Three-index conditions on a few orbitals: KBe, (3e, 8o)

The bond length is set to 3.41 Å. H is the Coulomb Hamiltonian of 3 electrons in the 8 natural orbitals of a ²A₁ CASSCF/def2-SVP solution, with 10 inner orbitals (6 a₁, 2 b₁, 2 b₂) kept full. This finite model is defined by its integrals in double precision, and its lower bounds say nothing about the continuum.

Orbitals (C2v labels; main atomic weights; outer means beyond the valence shells):
1 (a₁): Be 2sσ
2 (a₁): σ on K; K 4s 82%, Be 2p 9%
3 (b₁), 4 (b₂): Be 2pπ
5 (a₁): Be 2pσ
6 (a₁): partly outer Be sσ
7 (b₁), 8 (b₂): K 4pπ

The determinant Φ with occupations |21000000⟩ and unpaired spins up lies at −613.6249 hartree. E is H's lowest doublet eigenvalue, in millihartree (mEh) from there, and −E will be called the correlation energy. On which orbitals must T1 and T2′ be imposed to mend the DQG lower bound?

Energy bounds are rounded outwards (lower ones down, upper ones up). The gaps and percentages that follow come from the printed numbers, and are rounded up where marked ≤.

⟨H⟩ is linear in the one- and two-electron density matrices (the moments), so its minimum under conditions that every state obeys is a lower bound, here certified in interval arithmetic. The minimizing moments are called the optimum. With annihilators a, occupations n = a†a and their total N, ⟨B†B⟩ ≥ 0 for any linear combination B of monomials aa (D), a†a† (Q) or a†a (G). For aaa (T1) or a†aa (T2), the three-electron terms cancel in ⟨B†B + BB†⟩ ≥ 0. T2′ is ⟨B†B + CC†⟩ ≥ 0, where C is of type a†aa and B adds single annihilators to it. With S_z = S = 1/2, the sum rules are ⟨X(N↑ − 2)⟩ = ⟨X(N↓ − 1)⟩ = ⟨XS₊⟩ = 0 for X = 1 or a†a.

Full CI (52 ²A₁ functions) gives a state Ψ with the leading weights |21000000⟩ 0.892, |01200000⟩ 0.029, |01020000⟩ 0.029, |01002000⟩ 0.021, |11001000⟩ 0.010, |02001000⟩ 0.0042 and occupations 1.806, 0.993, 0.064, 0.064, 0.062, 0.007, 0.003, 0.003. Ψ proves E ≤ −47.1650 and is numerically exact, so a lower bound's gap to that is its own slack. DQG gives E ≥ −47.553 in 0.7 s, a gap of 0.388 mEh, or 0.82% of the correlation energy.

Restricted to k orbitals, T1 and T2′ are matrices with one row for each operator, or C(2k,3) + 2k C(2k,2) + 2k rows. The DQG optimum, with (uncertified) occupations 1.804, 0.990, 0.065, 0.065, 0.063, 0.007, 0.003, 0.003, violates them by over 10⁻⁵ on 0 of the 28 pairs, 8 of the 56 triples and 38 of the 70 quadruples of orbitals. An eigenvalue is the least value of a condition's mean square over B with coefficients of norm 1. Each line below adds the conditions on one of the most violated sets to DQG, or on all sets of a size at once, as separate matrices.
orbitals | rows | lowest eigenvalue | E ≥ | DQG gap closed
{1,2,5} | 116 | −0.00087 | −47.532 | 5.4%
{2,5,6} | 116 | −0.00055 | −47.538 | 3.9%
{1,3,7} | 116 | −0.00037 | −47.541 | 3.1%
{1,2,5,6} | 288 | −0.0010 | −47.460 | 24%
{1,2,3,7} | 288 | −0.00091 | −47.477 | 20%
{1,2,4,8} | 288 | −0.00091 | −47.477 | 20%
{1,2,3,5} | 288 | −0.00087 | −47.532 | 5.4%
all pairs | 896 | – | −47.553 | 0%
all triples | 6496 | – | −47.484 | 18%

Now grow the best of those quadruples, 1 [Be 2sσ], 2 [σ on K], 5 [Be 2pσ] and 6 [partly outer Be sσ], by adding each time the orbital that exposes the lowest eigenvalue. The DQG optimum violates T2′ on the set. Take B₁ = a†₁↓a₅↑a₂↑, B₂ = a†₂↓a₅↑a₂↑ and B₃ = a†₅↓a₅↑a₂↑ (braces are anticommutators).
rounded mean of | Ψ | DQG
{B₁†, B₁} = (1−n₁↓)n₂↑n₅↑ + n₁↓(1−n₂↑)(1−n₅↑) = n₁↓ − n₁↓n₂↑ − n₁↓n₅↑ + n₂↑n₅↑ | 0.0258 | 0.0259
{B₂†, B₂} = n₂↑(1−n₂↓)n₅↑ + (1−n₂↑)n₂↓(1−n₅↑) | 0.0225 | 0.0216
{B₃†, B₃} = n₂↑n₅↑(1−n₅↓) + (1−n₂↑)(1−n₅↑)n₅↓ | 0.0060 | 0.0051
{B₁†, B₂} = −[n₂↑n₅↑ − (1−n₂↑)(1−n₅↑)]a†₂↓a₁↓ = (1 − n₂↑ − n₅↑)a†₂↓a₁↓ | 0.0027 | 0.0028
{B₁†, B₃} = −[n₂↑n₅↑ − (1−n₂↑)(1−n₅↑)]a†₅↓a₁↓ = (1 − n₂↑ − n₅↑)a†₅↓a₁↓ | −0.0059 | −0.0062
{B₂†, B₃} = −[n₂↑n₅↑ − (1−n₂↑)(1−n₅↑)]a†₅↓a₂↓ = (1 − n₂↑ − n₅↑)a†₅↓a₂↓ | 0.0093 | 0.0092
For B = B₁ − 2B₂ + 4B₃, the last column gives ⟨B†B + BB†⟩ = 0.0259 + 4×0.0216 + 16×0.0051 − 4×0.0028 − 8×0.0062 − 16×0.0092 = −0.0141, against 0.0050 in Ψ. With 288 rows on {1,2,5,6} (1 s), E ≥ −47.460: 24% of the DQG gap is closed.

Adding orbital 3, 4, 7 or 8 would expose an eigenvalue of −0.00011, −0.00011, −0.00006 or −0.00006, so 3 [Be 2pπ] is next. With 580 rows on {1,2,3,5,6} (1.3 s), E ≥ −47.456: 25% of the DQG gap is closed.

Adding orbital 4, 7 or 8 would expose an eigenvalue of −0.00066, −0.0012 or −0.00009, so 7 [K 4pπ] is next. The previous optimum violates T2′ on the enlarged set. Take B₁ = a†₃↓a₂↑a₁↑ and B₂ = a†₃↓a₇↑a₃↑.
rounded mean of | Ψ | optimum
{B₁†, B₁} = n₁↑n₂↑(1−n₃↓) + (1−n₁↑)(1−n₂↑)n₃↓ = n₃↓ + n₁↑n₂↑ − n₁↑n₃↓ − n₂↑n₃↓ | 0.89425 | 0.89279
{B₂†, B₂} = n₃↑(1−n₃↓)n₇↑ + (1−n₃↑)n₃↓(1−n₇↑) | 0.00037 | 0.00037
{B₁†, B₂} = [(1−n₃↓) + n₃↓]a†₁↑a†₂↑a₇↑a₃↑ = a†₁↑a†₂↑a₇↑a₃↑ | −0.01818 | −0.02410
In the last column the cross term's size exceeds the Cauchy–Schwarz limit √(0.89279×0.00037) = 0.01818. For B = B₁ + 27B₂, ⟨B†B + BB†⟩ = 0.89279 + 729×0.00037 − 54×0.02410 = −0.13888, against 0.18226 in Ψ. With 1,024 rows on {1,2,3,5,6,7} (3.0 s), E ≥ −47.3158: 61% of the DQG gap is closed.

Adding orbital 4 or 8 would expose an eigenvalue of −0.00029 or −0.00012, so 4 [Be 2pπ] is next. With 1,652 rows on {1,2,3,4,5,6,7} (4.2 s), E ≥ −47.2795: 70% of the DQG gap is closed.

Orbital 8 [K 4pπ] comes last. The previous optimum violates T2′ on the enlarged set. Take B₁ = a†₄↓a₂↑a₁↑ and B₂ = a†₄↓a₈↑a₄↑.
rounded mean of | Ψ | optimum
{B₁†, B₁} = n₁↑n₂↑(1−n₄↓) + (1−n₁↑)(1−n₂↑)n₄↓ = n₄↓ + n₁↑n₂↑ − n₁↑n₄↓ − n₂↑n₄↓ | 0.89425 | 0.89358
{B₂†, B₂} = n₄↑(1−n₄↓)n₈↑ + (1−n₄↑)n₄↓(1−n₈↑) | 0.00037 | 0.00038
{B₁†, B₂} = [(1−n₄↓) + n₄↓]a†₁↑a†₂↑a₈↑a₄↑ = a†₁↑a†₂↑a₈↑a₄↑ | 0.01818 | 0.02437
In the last column the cross term's size exceeds the Cauchy–Schwarz limit √(0.89358×0.00038) = 0.01843. For B = B₁ − 26B₂, ⟨B†B + BB†⟩ = 0.89358 + 676×0.00038 − 52×0.02437 = −0.11678, against 0.19901 in Ψ. With 2,496 rows on {1,2,3,4,5,6,7,8} (7.7 s), E ≥ −47.1651: 99.97% of the DQG gap is closed, and 0.0001 mEh (≤ 0.00022% of the correlation energy) is left.

So 6 of the 8 orbitals, with 41% of the rows, bring 61% of what all 8 gain.